Two electrons in a plane and a fixed charge of −0.5 in a trap: a lower bound from the local energy, built term by term

Electrons 1 and 2 move in the xy plane around a fixed centre of charge −0.5. Their distances from it are a and b, and from each other u, and ∇ acts on the coordinates of both. A harmonic trap of frequency 3 pulls both towards the centre. E is the ground-state energy. In atomic units
  H = −∇²/2 + V, with V = 1/(2a) + 1/(2b) + 1/u + 9a²/2 + 9b²/2.
A large variational calculation gives E ≈ 10.40499 (computed). The task is to prove a lower bound without a basis set.

The configurations are |a − b| ≤ u ≤ a + b. The cosines of the triangle's angles at 1, 2 and the centre are c₁ = (a² + u² − b²)/(2au), c₂ = (b² + u² − a²)/(2bu) and c = (a² + b² − u²)/(2ab). The lowest state is unique and has no nodes, so it is a function of a, b and u that is symmetric in a and b. With Δ = ∇²,
  |∇a|² = 1, |∇b|² = 1, |∇u|² = 2, ∇a·∇b = 0, ∇a·∇u = c₁, ∇b·∇u = c₂, Δa = 1/a, Δb = 1/b, Δu = 2/u.

The local energy of φ = exp(−S) is
  W = Hφ/φ = V + ΔS/2 − |∇S|²/2.
For any state ψ of this form, integration by parts gives ⟨ψ|H − W|ψ⟩ = ∫|∇ψ − ψ∇φ/φ|²/2 ≥ 0, so E ≥ inf W (Barta's inequality). Here S must be finite inside the region. It may have cusps, but no kink across a surface, which would add a delta function to W. W is concave in the coefficients of S, so optimizing them is a convex problem with one constraint for each configuration, and only a few constraints are active. Adding a multiple of f to S changes W at the rate Δf/2 − ∇S·∇f. It can raise the best bound by at most its coefficient times the sum of these rates, weighted by the active constraints' Lagrange multipliers. Limits are for ε → 0⁺. Where W diverges, the constraint is that its leading coefficient is not negative, and the rates are those of that coefficient. The rates use the printed coefficients. Multipliers and optimized values are only computed. The multipliers add up to 1, apart from those where W diverges, and negligible ones are left out. “Proved” means that W ≥ the bound, with its denominators cleared, was verified rigorously for all configurations by Bernstein subdivision. Proved bounds are rounded down, and the gaps and their percentages come from the bounds and E as printed.

Start with S = α(a + b) + βu + γ(a² + b²), for which
  W = (α + 1)/(2a) + (α + 1)/(2b) + (β + 1)/u + 4γ − β² + 9a²/2 + 9b²/2 − (α + 2γa)²/2 − (α + 2γb)²/2 − βc₁(α + 2γa) − βc₂(α + 2γb).
With γ = 1.5, β = −0.4 and α = −0.3, E ≥ 9.54 is proved, which leaves a gap of 0.86 to the computed E.
At the optimum, the active constraints are:
  (1) a = 0.527, b = 0.527, u = 0.83 (104° apart as seen from the centre): multiplier 1
  (2) a = 2/ε, b = 1/ε, u = 1/ε (both far away, in line on the same side of the centre): ε²W → 45/2 − 10γ², multiplier 0.067
Constraint (1) lies on a = b, where
  W = −β²(4b² − u²)/(4b²) + (α + 1)/b + (β + 1)/u + 4γ + 9b² − (α + 0.5βu/b + 2γb)².

Each new term comes from a scan of simple ones, with constants sized from the variational wave function. Every candidate in turn is added, with all the coefficients roughly optimized, and one is picked by how much of the gap it closes, with a penalty for a long Δf. The other candidates shown are sampled afterwards, favouring those that gain, but leaving out any that beat it or nearly tie. Pairs of the candidates shown are tried too, though some may be skipped. A pair is kept only if it looks clearly better than those tried that include the term picked and have no tiny coefficient. The search also tries dropping a term that it added earlier, or changing any constant in it. These tries are reported only when they are adopted.

Round 1. About 120 candidates are tried for a term δf, including these:
  f = (a − b)²/(1 + a + b)², Δf = 2(a − b)/(a(1 + a + b)²) − 2(a − b)/(b(1 + a + b)²) + 4/(1 + a + b)² − 2(a − b)²/(a(1 + a + b)³) − 2(a − b)²/(b(1 + a + b)³) + 12(a − b)²/(1 + a + b)⁴.
  f = au/(5 + a + u) + bu/(5 + b + u).
  f = a²/(2 + a) + b²/(2 + b), Δf = 4/(2 + a) − 5a/(2 + a)² + 2a²/(2 + a)³ + 4/(2 + b) − 5b/(2 + b)² + 2b²/(2 + b)³.
  f = (b − u)³/(2 + a)² + (a − u)³/(2 + b)².
  f = ln(5 + a² + b² + u²), Δf = 4(20 + 3a² + 3b²)/(5 + a² + b² + u²)².
With all the coefficients optimized again:
  f | rates at (1), (2) | weighted sum | best δ | bound
  (a − b)²/(1 + a + b)² | 0.47, 0 | 0.47 | 0.69 | 9.86
  au/(5 + a + u) + bu/(5 + b + u) | 0.11, 0 | 0.11 | 1.9 | 9.76
  a²/(2 + a) + b²/(2 + b) | 0.48, 0 | 0.48 | 1.8 | 9.99
  (b − u)³/(2 + a)² + (a − u)³/(2 + b)² | −0.36, 0 | −0.36 | −0.22 | 9.62
  ln(5 + a² + b² + u²) | 0.46, 0 | 0.46 | 1.5 | 10.06
Keep ln(5 + a² + b² + u²), so that S = α(a + b) + βu + γ(a² + b²) + δ ln(5 + a² + b² + u²).
With δ = 1.4, γ = 1.5, β = −0.8 and α = −0.68, E ≥ 10.06 is proved, which leaves a gap of 0.34.
At the optimum, the active constraints are:
  (1) a = 0.8305, b = 0.3355, u = 1.166 (in line on opposite sides of the centre): multiplier 0.68
  (2) a = 0.355, b = 0.355, u = 0.71 (in line on opposite sides of the centre): multiplier 0.21
  (3) a = 1.25, b = 1.25, u = 0.29 (13° apart as seen from the centre): multiplier 0.11
Constraint (2) lies on a = 0.5u, b = 0.5u, where
  W = (2α + β + 3)/u + 4γ + 9u²/4 + 8δ/(5 + 1.5u²) − 9δu²/(5 + 1.5u²)² − (α + β + γu + 3δu/(5 + 1.5u²))².

Round 2. About 120 candidates are tried for a term ηf, including these:
  f = ln(5 + a + u) + ln(5 + b + u), Δf = 1/(a(5 + a + u)) + 2/(u(5 + a + u)) − (3 + 2c₁)/(5 + a + u)² + 1/(b(5 + b + u)) + 2/(u(5 + b + u)) − (3 + 2c₂)/(5 + b + u)².
  f = (a − u)²/(5 + a + u)³ + (b − u)²/(5 + b + u)³.
  f = u²/(1 + a + b), Δf = 8/(1 + a + b) − u²/(a(1 + a + b)²) − u²/(b(1 + a + b)²) − 4u(c₁ + c₂)/(1 + a + b)² + 4u²/(1 + a + b)³.
  f = ln(1 + a + b − u), Δf = 1/(a(1 + a + b − u)) + 1/(b(1 + a + b − u)) − 2/(u(1 + a + b − u)) − 2(2 − c₁ − c₂)/(1 + a + b − u)².
  f = u²/(0.5 + a + b), Δf = 8/(0.5 + a + b) − u²/(a(0.5 + a + b)²) − u²/(b(0.5 + a + b)²) − 4u(c₁ + c₂)/(0.5 + a + b)² + 4u²/(0.5 + a + b)³.
With all the coefficients optimized again:
  f | rates at (1), (2), (3) | weighted sum | best η | bound
  ln(5 + a + u) + ln(5 + b + u) | −0.38, 0.69, 0.24 | −0.087 | −1.5 | 10.16
  (a − u)²/(5 + a + u)³ + (b − u)²/(5 + b + u)³ | −0.0095, 0.0047, −0.071 | −0.013 | −9.2 | 10.14
  u²/(1 + a + b) | −0.99, 0.95, 1.3 | −0.33 | −0.26 | 10.13
  ln(1 + a + b − u) | 1.2, 1.4, −3.3 | 0.75 | 0.13 | 10.15
  u²/(0.5 + a + b) | −1.5, 0.79, 1.5 | −0.69 | −0.16 | 10.14
Keep ln(5 + a + u) + ln(5 + b + u), so that S = α(a + b) + βu + γ(a² + b²) + δ ln(5 + a² + b² + u²) + η(ln(5 + a + u) + ln(5 + b + u)).
With η = −1.5, δ = 1.1, γ = 1.5, β = −0.27 and α = −0.35, E ≥ 10.14 is proved, which leaves a gap of 0.26.
At the optimum, the active constraints are:
  (1) a = 0.929, b = 0.453, u = 1.382 (in line on opposite sides of the centre): multiplier 0.6
  (2) a = 0.34, b = 0.34, u = 0.4 (72° apart as seen from the centre): multiplier 0.36
  (3) a = 1.2, b = 1.2, u = 0.4 (19° apart as seen from the centre): multiplier 0.04
  (4) a = 2/ε, b = 1/ε, u = 1/ε (both far away, in line on the same side of the centre): ε²W → 45/2 − 10γ², multiplier 0.017

Round 3. About 110 candidates are tried for a term ζf, including these:
  f = (a − u)²/(2 + a + u)³ + (b − u)²/(2 + b + u)³.
  f = (a − u)²/(0.5 + a + u)³ + (b − u)²/(0.5 + b + u)³.
  f = ab/(0.5 + a + b)², Δf = a/(b(0.5 + a + b)²) + b/(a(0.5 + a + b)²) − 6a/(0.5 + a + b)³ − 6b/(0.5 + a + b)³ + 12ab/(0.5 + a + b)⁴.
  f = ln(0.2 + a) + ln(0.2 + b), Δf = 1/(a(0.2 + a)) − 1/(0.2 + a)² + 1/(b(0.2 + b)) − 1/(0.2 + b)².
With all the coefficients optimized again:
  f | rates at (1), (2), (3), (4) | weighted sum | best ζ | bound
  (a − u)²/(2 + a + u)³ + (b − u)²/(2 + b + u)³ | −0.032, 0.19, −0.15, 0 | 0.043 | 0.57 | 10.173
  (a − u)²/(0.5 + a + u)³ + (b − u)²/(0.5 + b + u)³ | 0.082, 1.9, −0.14, 0 | 0.73 | 0.042 | 10.181
  ab/(0.5 + a + b)² | −0.15, −0.20, −0.21, 0 | −0.17 | −1.1 | 10.276
  ln(0.2 + a) + ln(0.2 + b) | −2.2, 1.4, −4.6, 0 | −1 | −0.11 | 10.231
Keep ab/(0.5 + a + b)², so that S = α(a + b) + βu + γ(a² + b²) + δ ln(5 + a² + b² + u²) + η(ln(5 + a + u) + ln(5 + b + u)) + ζab/(0.5 + a + b)².
With ζ = −1.1, η = −2.8, δ = 0.5, γ = 1.47, β = 0.28 and α = 0.063, E ≥ 10.271 is proved, which leaves a gap of 0.13.
At the optimum, the active constraints are:
  (1) a = 0.51, b = 0.51, u = 0.48 (56° apart as seen from the centre): multiplier 0.48
  (2) a = 1.165, b = 0.385, u = 1.55 (in line on opposite sides of the centre): multiplier 0.44
  (3) a = 0.56, b = 0.09, u = 0.65 (in line on opposite sides of the centre): multiplier 0.08

Round 4. Try other constants in the term ln(5 + a² + b² + u²), written as ln(k + a² + b² + u²):
  k = 1: 10.264
  k = 2: 10.296
  k = 10: 10.253
  k = 30: 10.203
Keep k = 2, so that S = α(a + b) + βu + γ(a² + b²) + δ ln(2 + a² + b² + u²) + η(ln(5 + a + u) + ln(5 + b + u)) + ζab/(0.5 + a + b)².
With ζ = −1, η = −3.9, δ = 0.33, γ = 1.45, β = 0.585 and α = 0.22, E ≥ 10.293 is proved, which leaves a gap of 0.11.
At the optimum, the active constraints are:
  (1) a = 0.915, b = 0.34, u = 1.255 (in line on opposite sides of the centre): multiplier 0.65
  (2) a = 0.525, b = 0.525, u = 0.375 (42° apart as seen from the centre): multiplier 0.33
  (3) a = 2.5, b = 2.5, u = 5 (in line on opposite sides of the centre): multiplier 0.01
  (4) a = 0.435, b = 0.025, u = 0.46 (in line on opposite sides of the centre): multiplier 0.01

Round 5. About 110 candidates are tried for a term κf, including these:
  f = ln(0.5 + a) + ln(0.5 + b), Δf = 1/(a(0.5 + a)) − 1/(0.5 + a)² + 1/(b(0.5 + b)) − 1/(0.5 + b)².
  f = b(a − u)/(0.5 + a + u) + a(b − u)/(0.5 + b + u).
  f = ab/(3 + a + b), Δf = a/(b(3 + a + b)) + b/(a(3 + a + b)) − 3a/(3 + a + b)² − 3b/(3 + a + b)² + 4ab/(3 + a + b)³.
  f = u²/(3 + a + b), Δf = 8/(3 + a + b) − u²/(a(3 + a + b)²) − u²/(b(3 + a + b)²) − 4u(c₁ + c₂)/(3 + a + b)² + 4u²/(3 + a + b)³.
  f = u²/(2 + a + b + u), Δf = 8/(2 + a + b + u) − u²/(a(2 + a + b + u)²) − u²/(b(2 + a + b + u)²) − 2u(5 + 2c₁ + 2c₂)/(2 + a + b + u)² + 4u²(2 + c₁ + c₂)/(2 + a + b + u)³.
  f = u²/(5 + a + b + u), Δf = 8/(5 + a + b + u) − u²/(a(5 + a + b + u)²) − u²/(b(5 + a + b + u)²) − 2u(5 + 2c₁ + 2c₂)/(5 + a + b + u)² + 4u²(2 + c₁ + c₂)/(5 + a + b + u)³.
  f = 1/(2 + a + u) + 1/(2 + b + u), Δf = −1/(a(2 + a + u)²) − 2/(u(2 + a + u)²) + 2(3 + 2c₁)/(2 + a + u)³ − 1/(b(2 + b + u)²) − 2/(u(2 + b + u)²) + 2(3 + 2c₂)/(2 + b + u)³.
With all the coefficients optimized again:
  f | rates at (1), (2), (3), (4) | weighted sum | best κ | bound
  ln(0.5 + a) + ln(0.5 + b) | −0.44, −0.87, −4.8, 40 | −0.22 | −0.15 | 10.314
  b(a − u)/(0.5 + a + u) + a(b − u)/(0.5 + b + u) | 0.82, −2.4, 4.5, 10 | −0.11 | no gain (meaning under about 1% of what is left to gain)
  ab/(3 + a + b) | 0.11, −0.046, −3.1, 2.7 | 0.052 | 0.18 | 10.301
  u²/(3 + a + b) | −0.586, 1.05, −12.3, 0.948 | −0.15 | −0.13 | 10.312
  u²/(2 + a + b + u) | −0.58, 1.1, −7.0, 0.76 | −0.076 | −0.22 | 10.312
  u²/(5 + a + b + u) | −0.31, 0.62, −6.4, 0.62 | −0.055 | −0.33 | 10.313
  1/(2 + a + u) + 1/(2 + b + u) | 0.35, −0.45, 0.48, −4.0 | 0.044 | 0.60 | 10.310
Keep ln(0.5 + a) + ln(0.5 + b), so that S = α(a + b) + βu + γ(a² + b²) + δ ln(2 + a² + b² + u²) + η(ln(5 + a + u) + ln(5 + b + u)) + ζab/(0.5 + a + b)² + κ(ln(0.5 + a) + ln(0.5 + b)).
With κ = −0.15, ζ = −0.6, η = −3.6, δ = 0.33, γ = 1.45, β = 0.491 and α = 0.287, E ≥ 10.311 is proved, which leaves a gap of 0.094.
At the optimum, the active constraints are:
  (1) a = 0.9, b = 0.41, u = 1.31 (in line on opposite sides of the centre): multiplier 0.561
  (2) a = 0.65, b = 0.65, u = 0.46 (41° apart as seen from the centre): multiplier 0.32
  (3) a = 0.35, b = 0.09, u = 0.44 (in line on opposite sides of the centre): multiplier 0.11
  (4) a = 2.5, b = 2.5, u = 5 (in line on opposite sides of the centre): multiplier 0.009

Round 6. About 100 candidates are tried for a term νf, including these:
  f = (a − b)²/(0.3 + u), Δf = 2(a − b)/(a(0.3 + u)) − 2(a − b)/(b(0.3 + u)) + 4/(0.3 + u) − 2(a − b)²/(u(0.3 + u)²) + 4(a − b)(c₂ − c₁)/(0.3 + u)² + 4(a − b)²/(0.3 + u)³.
  f = ln(1 + a + b − u).
  f = abu/(5 + a + b + u)².
  f = (a − b)²/(0.5 + a + b)², Δf = 2(a − b)/(a(0.5 + a + b)²) − 2(a − b)/(b(0.5 + a + b)²) + 4/(0.5 + a + b)² − 2(a − b)²/(a(0.5 + a + b)³) − 2(a − b)²/(b(0.5 + a + b)³) + 12(a − b)²/(0.5 + a + b)⁴.
  f = b²/(0.5 + a + u)² + a²/(0.5 + b + u)².
With all the coefficients optimized again:
  f | rates at (1), (2), (3), (4) | weighted sum | best ν | bound
  (a − b)²/(0.3 + u) | 0.090, 2.6, −1.1, 0.38 | 0.76 | 0.035 | 10.335
  ln(1 + a + b − u) | 1.0, −2.2, 4.7, 0.2 | 0.38 | 0.028 | 10.321
  abu/(5 + a + b + u)² | 0.0014, 0.011, 0.041, −0.66 | 0.0029 | 1.6 | 10.317
  (a − b)²/(0.5 + a + b)² | 0.099, 0.62, −1.6, 0.066 | 0.079 | 0.15 | 10.321
  b²/(0.5 + a + u)² + a²/(0.5 + b + u)² | 0.20, 0.47, 1.2, −0.021 | 0.39 | 0.073 | 10.340
Keep b²/(0.5 + a + u)² + a²/(0.5 + b + u)², so that S = α(a + b) + βu + γ(a² + b²) + δ ln(2 + a² + b² + u²) + η(ln(5 + a + u) + ln(5 + b + u)) + ζab/(0.5 + a + b)² + κ(ln(0.5 + a) + ln(0.5 + b)) + ν(b²/(0.5 + a + u)² + a²/(0.5 + b + u)²).
With ν = 0.074, κ = −0.2, ζ = −0.4, η = −3.63, δ = 0.3, γ = 1.443, β = 0.517 and α = 0.331, E ≥ 10.337 is proved, which leaves a gap of 0.068.

So far, S = 0.331(a + b) + 0.517u + 1.443(a² + b²) + 0.3 ln(2 + a² + b² + u²) − 3.63(ln(5 + a + u) + ln(5 + b + u)) − 0.4ab/(0.5 + a + b)² − 0.2(ln(0.5 + a) + ln(0.5 + b)) + 0.074(b²/(0.5 + a + u)² + a²/(0.5 + b + u)²)
gives E ≥ 10.337. The gap is 7.9% of the first one. Optimized, all the terms give 10.340, and leaving out one that was added earlier would give:
  without ln(2 + a² + b² + u²): 10.235
  without ln(5 + a + u) + ln(5 + b + u): 10.06
  without ab/(0.5 + a + b)²: 10.312
  without ln(0.5 + a) + ln(0.5 + b): 10.317

The search went further. Those steps are left out, as each gained little or was not proved, but they did lead to a better bound. The best one proved is E ≥ 10.349, which leaves a gap of 0.056, and comes from
  S = 0.296(a + b) + 0.494u + 1.4477(a² + b²) + 0.29 ln(2 + a² + b² + u²) − 3.43(ln(5 + a + u) + ln(5 + b + u)) − 0.4ab/(0.5 + a + b)² − 0.22(ln(0.5 + a) + ln(0.5 + b)) + 0.08(b²/(0.5 + a + u)² + a²/(0.5 + b + u)²) − 0.06u/(0.5 + a + b).